Landau levels with both Rashba and Dresselhaus coupling

An electron in the continuum plane has H = ½π² + (σ_xπ_y − σ_yπ_x) + 0.1(σ_xπ_x − σ_yπ_y), with π = p + ½(−y, x) for a field B = 1, Pauli matrices σ and ħ = m = e = 1. With n the Landau index, the parity (−1)ⁿσ_z is conserved. Enclose E, the third Landau level of parity −1.

Bounds, including intermediate ones, are rounded outwards (lower ones down, upper ones up). Relative gaps and percentages come from the printed numbers.

The state (n, σ_z) has energy (n + ½). The Rashba term joins (n, ↑) to (n + 1, ↓), with the squared element 2·1·1²(n + 1) = 2(n + 1). The Dresselhaus term joins (n, ↓) to (n + 1, ↑), with 0.02(n + 1). The sector is a chain with energies aᵢ and bonds bᵢ from i to i + 1:
i | n, spin | aᵢ | bᵢ²
0 | 0, ↓ | 0.5 | 0.02
1 | 1, ↑ | 1.5 | 4
2 | 2, ↓ | 2.5 | 0.06
3 | 3, ↑ | 3.5 | 8
4 | 4, ↓ | 4.5 | 0.1
5 | 5, ↑ | 5.5 | 12
6 | 6, ↓ | 6.5 | 0.14
7 | 7, ↑ | 7.5 | 16
8 | 8, ↓ | 8.5 | 0.18
9 | 9, ↑ | 9.5 | 20
10 | 10, ↓ | 10.5 | 0.22
11 | 11, ↑ | 11.5 | 24

Cutting the chain gives upper bounds. For lower bounds, Cauchy–Schwarz trades each bond b of the tail for shifts −w and −b²/w of its two sites. If the tail then stays above ε, there are at most as many levels below ε as negative pivots dᵢ = aᵢ − ε − bᵢ²/dᵢ₊₁.

Keep 5 sites, with w alternating between 0.049 and 2.3 from b₄ on. Site 5 becomes 5.5 − 2.3 − 0.1/0.049 ≥ 1.159, and site 6 becomes 6.5 − 0.049 − 12/2.3 ≥ 1.233. Every two sites these rise by 1.2 and 0.26. At ε = 1.111:
  d₄ = 3.389 − 0.049 ≈ 3.34
  d₃ = 2.389 − 8/3.34 ≈ −0.0062096
  d₂ = 1.389 + 0.06/0.0062096 ≈ 11.0515
  d₁ = 0.389 − 4/11.0515 ≈ 0.02706
  d₀ = −0.611 − 0.02/0.02706 ≈ −1.4
With two negative pivots, E ≥ 1.111. The plain cut at ε = 1.132 has
  d₄ = 3.368
  d₃ = 2.368 − 8/3.368 ≈ −0.007297
  d₂ = 1.368 + 0.06/0.007297 ≈ 9.59
  d₁ = 0.368 − 4/9.59 ≈ −0.0491
  d₀ = −0.632 + 0.02/0.0491 ≈ −0.22
With three negative pivots, E ≤ 1.132.

Keep 10 sites, with w alternating between 2.2 and 0.027 from b₉ on. Site 10 becomes 10.5 − 0.027 − 20/2.2 ≥ 1.382090909, and site 11 becomes 11.5 − 2.2 − 0.22/0.027 ≥ 1.151851851. Every two sites these rise by 0.18 and 0.52. At ε = 1.112681099:
  d₉ = 8.387318901 − 2.2 ≈ 6.18732
  d₈ = 7.387318901 − 0.18/6.18732 ≈ 7.3582271
  d₇ = 6.387318901 − 16/7.3582271 ≈ 4.2128821
  d₆ = 5.387318901 − 0.14/4.2128821 ≈ 5.354087494
  d₅ = 4.387318901 − 12/5.354087494 ≈ 2.146040623
  d₄ = 3.387318901 − 0.1/2.146040623 ≈ 3.3407214606
  d₃ = 2.387318901 − 8/3.3407214606 ≈ −0.0073734115
  d₂ = 1.387318901 + 0.06/0.0073734115 ≈ 9.5246648
  d₁ = 0.387318901 − 4/9.5246648 ≈ −0.032643385
  d₀ = −0.612681099 + 0.02/0.032643385 ≈ 0.00000046
With two negative pivots, E ≥ 1.112681099. The plain cut at ε = 1.112681165 has
  d₉ = 8.387318835
  d₈ = 7.387318835 − 0.18/8.3873188 ≈ 7.365857865
  d₇ = 6.387318835 − 16/7.365857865 ≈ 4.215134645
  d₆ = 5.387318835 − 0.14/4.215134645 ≈ 5.35410518661
  d₅ = 4.387318835 − 12/5.35410518661 ≈ 2.14604796307
  d₄ = 3.387318835 − 0.1/2.14604796307 ≈ 3.3407215539882
  d₃ = 2.387318835 − 8/3.3407215539882 ≈ −0.0073734105867
  d₂ = 1.387318835 + 0.06/0.0073734105867 ≈ 9.5246657648
  d₁ = 0.387318835 − 4/9.5246657648 ≈ −0.03264340817
  d₀ = −0.612681165 + 0.02/0.03264340817 ≈ −0.000000041
With three negative pivots, E ≤ 1.112681165.

In exact arithmetic, with gaps relative to the cyclotron energy 1:
sites | first w | lower | upper | relative gap | seconds
3 | 0.28 | 0.8 | 4.1 | 3.3 | 0.03
4 | 2.4 | 1.0 | 3.6 | 2.6 | 0.03
5 | 0.049 | 1.111 | 1.132 | 0.021 | 0.04
6 | 2.3 | 1.112 | 1.123 | 0.011 | 0.04
8 | 2.2 | 1.112680 | 1.112723 | 4.3e-5 | 0.04
10 | 2.2 | 1.112681099 | 1.112681165 | 6.6e-8 | 0.04

The eigenstate's weights on sites 0 to 9 are about 6.2e-4, 0.0117, 5.1e-4, 0.5677, 0.4069, 0.0088, 0.0037, 2.9e-5, 8.6e-6 and 4.0e-8 (uncertified). They give ⟨σ_z⟩ ≈ 0.176. Second-order perturbation theory from site 2 gives 2.5 + 4/1 − 0.06/1 ≈ 6.440, which is above the best upper bound by 533% of 1.

The first three levels of each parity:
parity | level | lower | upper
+1 | 1 | −0.50893 | −0.50892
+1 | 2 | 0.48419 | 0.48420
+1 | 3 | 1.78239 | 1.78240
−1 | 1 | −0.09478 | −0.09477
−1 | 2 | 0.51814 | 0.51815
−1 | 3 | 1.11268 | 1.11269
The ground level has parity +1, and the first gap lies between 0.41414 and 0.41416.